Classical Heisenberg spins on the square lattice, with J₁, J₄ and J₅

The infinite square lattice consists of the integer points (x, y), with metric R² = x² + y². Each site has a classical unit vector S in three dimensions, and H = Σ J Sᵢ·Sⱼ, counting each pair once, with couplings labelled by symmetry class.

class | R² | example | pairs per site
1 | 1 | (0,0) to (1,0) | 2
4 | 5 | (0,0) to (2,1) | 4
5 | 8 | (0,0) to (2,2) | 2

Bound the ground-state energy per site, E₀, for (J₁, J₄, J₅) = (−4, 1, 1), (10, 1, 4), (20, −2, 1) and (−4, 2, 1).

Decimal bounds are rounded outwards (lower ones down, upper ones up). The field that saturates the spins is rounded up, and gaps come from the printed bounds.

The Luttinger–Tisza method relaxes |S| = 1 on every site to ⟨|S|²⟩ = 1 on average. The energy is then a quadratic form in Fourier modes, so E₀ ≥ min λ(k), where λ is Λ = ½ Σ J e^(ik·r), summed over the separations r. Here k·r = ux + vy.
Λ = J₁(cos u + cos v) + 2J₄(cos 2u cos v + cos u cos 2v) + 2J₅ cos 2u cos 2v

Symmetric points of the zone give:
k₁ = (0°, 0°): 2J₁ + 4J₄ + 2J₅
k₂ = (180°, 0°): 2J₅
k₃ = (180°, 180°): 2J₅ − 2J₁ − 4J₄

For (−4, 1, 1), in terms of each class's mean C = ⟨Sᵢ·Sⱼ⟩, the energy per site is E = −8C₁ + 4C₄ + 2C₅ ≥ −14. A squared sum of the spins a, b, c, … of a cluster is never negative, and averaging it over the cluster's symmetry images constrains these means. Brackets give the classes of its pairs. Elaborate squares can do better than simple ones, but are listed only where they match the best bound from λ.
On the 4-site cluster a (−1,−1), b (0,0), c (1,0), d (0,1) [bc, bd in class 1; ab, cd in a further class 2, with R² = 2; ac, ad in 4], ⟨|a − b + c + d|²⟩ = 4 − 4C₁ + 4C₄, so L₁ = 1 − C₁ + C₄ ≥ 0.
On the triangle a (0,0), b (1,0), c (2,2) [ab in 1; bc in 4; ac in 5], ⟨|2a − b + c|²⟩ = 6 − 4C₁ − 2C₄ + 4C₅, so L₂ = 3 − 2C₁ − C₄ + 2C₅ ≥ 0. So E + 9 = 5L₁ + L₂ + (1 − C₁) ≥ 0.
In floating point, λ = −2, 2, 6 at the symmetric points. A numerical search suggests the line k = (q, 0). Along it, with t = cos q, λ = 8t² − 2t − 8, which is least at t = 1/8, where it is −65/8. The least found is −65/8, at k = (82.8°, 0°). A grid of N steps along each reciprocal period misses at most B(2π/N)²/8, where B sums bounds on Λ's second derivatives in those phases. With B = 44, the grids N = 8, 64, 8192 (refined only where needed, in interval arithmetic) have the least λ = −8, −8.1192, −8.1250, and so prove E₀ ≥ −11.4, −8.173, −8.1251.
Coplanar spins at azimuth k·r on the site at r, with k = (82.8°, 0°), all at polar angle 90° (as whenever none is given), have C = (0.5626666, −0.4216250, −0.9685832) and E ≤ −8.1249. So −8.1251 ≤ E₀ ≤ −8.1249. Relative to the size of the upper bound, the gaps were 72% (bonds), 11% (squares) and 0.0025% (Luttinger–Tisza, all from the grid and rounding). The lower bound used only ⟨|S|²⟩ = 1, so it holds for every mode. The uniform mode has eigenvalue −2, so at magnetization M, E ≥ −8.1251 + 6.1251M², and a field h ≥ 12.26, which adds −hM, saturates the spins.

For (10, 1, 4), E = 20C₁ + 4C₄ + 8C₅ ≥ −32.
On the centred square a (0,−1), b (−1,0), c (0,0), d (1,0), e (0,1) [ac, bc, cd, ce in 1; ab, ad, be, de in 2; ae, bd in a further class 3, with R² = 4], ⟨|a + b + 3c + d + e|²⟩ = 13 + 24C₁ + 8C₂ + 4C₃ ≥ 0. On a (0,0), b (1,0), c (0,1), d (2,1), e (1,2), f (2,2) [ab, ac, df, ef in 1; bc, bd, ce, de in 2; be, cd in 3; ad, ae, bf, cf in 4; af in 5], ⟨|d + e + f − a − b − c|²⟩ = 6 + 8C₁ − 8C₄ − 2C₅ − 4C₃, so 3 + 4C₁ − 4C₄ − C₅ − 2C₃ ≥ 0. On a (1,−1), b (0,0), c (1,0), d (2,0), e (0,1), f (2,1) [ac, bc, be, cd, df in 1; ab, ad, ce, cf in 2; bd, ef in 3; ae, af, bf, de in 4], ⟨|2a + b + 4c + d − e − f|²⟩ = 24 + 28C₁ − 12C₄ − 8C₂ + 4C₃, so 6 + 7C₁ − 3C₄ − 2C₂ + C₃ ≥ 0. Adding these three with weights 1, 4 and 4 cancels C₂ and C₃ and leaves L₃ = 49 + 68C₁ − 28C₄ − 4C₅ ≥ 0.
On the square a (0,0), b (2,0), c (0,2), d (2,2) [ab, ac, bd, cd in 3; ad, bc in 5], ⟨|a − b − c + d|²⟩ = 4 + 4C₅ − 8C₃, so 1 + C₅ − 2C₃ ≥ 0. On a (0,0), b (1,0), c (0,1), d (1,1), e (2,1), f (1,2), g (2,2) [ab, ac, bd, cd, de, df, eg, fg in 1; ad, bc, be, cf, dg, ef in 2; bf, ce in 3; ae, af, bg, cg in 4; ag in 5], ⟨|2a + b + c + d + e + f + 2g|²⟩ = 13 + 24C₁ + 16C₄ + 8C₅ + 16C₂ + 4C₃ ≥ 0. On a (0,0), b (1,0), c (0,1), d (1,1), e (2,1), f (1,2), g (2,2) [ab, ac, bd, cd, de, df, eg, fg in 1; ad, bc, be, cf, dg, ef in 2; bf, ce in 3; ae, af, bg, cg in 4; ag in 5], ⟨|4a + b + c − d + e + f + 4g|²⟩ = 37 + 24C₁ + 32C₄ + 32C₅ − 8C₂ + 4C₃ ≥ 0. Adding these three with weights 6, 1 and 2 cancels C₂ and C₃ and leaves L₄ = 93 + 72C₁ + 80C₄ + 78C₅ ≥ 0. So E + 19 = (41/233)L₃ + (26/233)L₄ ≥ 0.
Here λ = 32, 8, −16 at the symmetric points. A numerical search suggests the line k = (180°, q). Along it, with t = cos q, λ = 12t² + 12t − 16, which is least at t = −1/2, where it is −19. The least found is −19, at k = (180°, 120°).
Coplanar spins with k = (180°, 120°) have C = (−3/4, 0, −1/2) and E = −19. So E₀ = −19. The gaps were 68% (bonds) and 0 (squares).

For (20, −2, 1), E = 40C₁ − 8C₄ + 2C₅ ≥ −50. Better, E + 33 = (98/233)L₃ + (11/233)L₄ + 8(1 + C₁) ≥ 0.
Here λ = 34, 2, −30 at the symmetric points. A numerical search suggests the line k = (180°, q). Along it, with t = cos q, λ = 12t² + 16t − 26, which is least at t = −2/3, where it is −94/3. The least found is −94/3, at k = (180°, 131.8°). With B = 96, the grids N = 8, 64, 8192 have the least λ = −31.3137, −31.3208, −31.3333, and so prove E₀ ≥ −38.8, −31.44, −31.3334.
Coplanar spins with k = (180°, 131.8°) have C = (−0.833266, −0.277532, −0.111469) and E ≤ −31.3333. So −31.3334 ≤ E₀ ≤ −31.3333. The gaps were 60% (bonds), 5.3% (squares) and 0.00032% (Luttinger–Tisza, all from the grid and rounding).

For (−4, 2, 1), E = −8C₁ + 8C₄ + 2C₅ ≥ −18. Better, E + 10 = 8L₁ + 2(1 + C₅) ≥ 0.
Here λ = 2, 2, 2 at the symmetric points. A numerical search suggests the line k = (−q, 180° + 2q). Along it, with t = cos q, λ = 32t⁶ + 32t⁵ − 64t⁴ − 32t³ + 44t² − 10, which is least at t = 0. The least found is −10, at k = (90°, 0°).
Coplanar spins with k = (90°, 0°) have C = (1/2, −1/2, −1) and E = −10. So E₀ = −10. The gaps were 80% (bonds) and 0 (squares).